Is there a bond in the 3pπ state of LiHe⁴⁺?

An electron in ℝ³ has H = −½Δ − 3/r_A − 2/r_B in atomic units, with A and B fixed R apart. In ξ = (r_A+r_B)/R and η = (r_B−r_A)/R, the level that becomes 3p in the united atom, 3pπ, has axial angular momentum m = 1, one node in ξ and no node in η. With its energy E(R), does W = E + 6/R have a well, or dip under its limit at infinite R?

Bounds are rounded outwards (lower ones down, upper ones up), with distances after "good to" rounded up. The percentage and the limit on t come from the printed numbers, and are rounded down.

At large R, 3pπ becomes A's n = 3 parabolic state with n₁ = 1, n₂ = 0, at −1/2. There W ≈ −1/2 + 4/R + 3/R² + 2/R³ (uncertified), which repels at long range through the charges 2 and 2 of the fragments.

With E = −2p²/R², 2r_Ar_B(H−E) is the sum of X = −∂(ξ²−1)∂ + 1/(ξ²−1) + p²(ξ²−1) − 5Rξ on ξ > 1 and Y = −∂(1−η²)∂ + 1/(1−η²) + p²(1−η²) − Rη on |η| < 1. X's second eigenvalue α and Y's lowest β grow with p and cancel at the level, so 3pπ lies above a trial energy exactly when α + β > 0 there. On Laguerre and Legendre series, X and Y are diagonal plus a sum of squares. Dropping the squares beyond a cut gives exact floors under α and β, and zeroing the coefficients beyond it gives ceilings. At R = 72, cuts at N Laguerre and L Legendre terms give:
N | L | W ≥ | W ≤ | above −1/2?
3 | 10 | −0.7075 | −0.3787 | undecided
3 | 12 | −0.5969 | −0.4138 | undecided
3 | 14 | −0.5065 | −0.4325 | undecided
3 | 16 | −0.4604 | −0.4405 | yes
3 | 18 | −0.4472 | −0.4431 | yes
3 | 20 | −0.4445 | −0.4437 | yes

By the virial theorem the product RE falls as R grows, with slope −⟨−½Δ⟩. So a floor under E at R keeps W ≥ −1/2 inwards as far as (RE + 6)/(−1/2). From R = 80:
E(80) ≥ −0.525, so RW ≥ 80×(−0.525) + 6 = −36, good to 72.
E(72) ≥ −0.528, so RW ≥ 72×(−0.528) + 6 = −32.016, good to 64.1.
E(64.1) ≥ −0.531, so RW ≥ 64.1×(−0.531) + 6 = −28.0371, good to 56.1.
E(56.1) ≥ −0.535, so RW ≥ 56.1×(−0.535) + 6 = −24.0135, good to 48.1.
E(48.1) ≥ −0.541, so RW ≥ 48.1×(−0.541) + 6 = −20.0221, good to 40.1.
E(40.1) ≥ −0.549, so RW ≥ 40.1×(−0.549) + 6 = −16.0149, good to 32.1.
E(32.1) ≥ −0.56, so RW ≥ 32.1×(−0.56) + 6 = −11.976, good to 24.
E(24) ≥ −0.579, so RW ≥ 24×(−0.579) + 6 = −7.896, good to 15.8.
E(15.8) ≥ −0.615, so RW ≥ 15.8×(−0.615) + 6 = −3.717, good to 7.5.
E(7.5) ≥ −0.719, so RW ≥ 7.5×(−0.719) + 6 = 0.6075, which isn't negative.
These 10 steps (70 ms) prove W ≥ −1/2 for all R ≤ 80. They exclude neither a well above −1/2 nor one beyond 80. The 4/R alone would allow steps of 4/(1/2) ≈ 8; the first is 8, and the shortest but the last 7.9.

At R = 72, E ≤ −0.52719 lies at least 0.0271 under −1/2, which is at least 32.5% of the repulsion 6/72. Multiplying both charges by t and dividing R by t multiplies E by t² and the repulsion by t³, so 3pπ would dip under its limit for t < 0.325.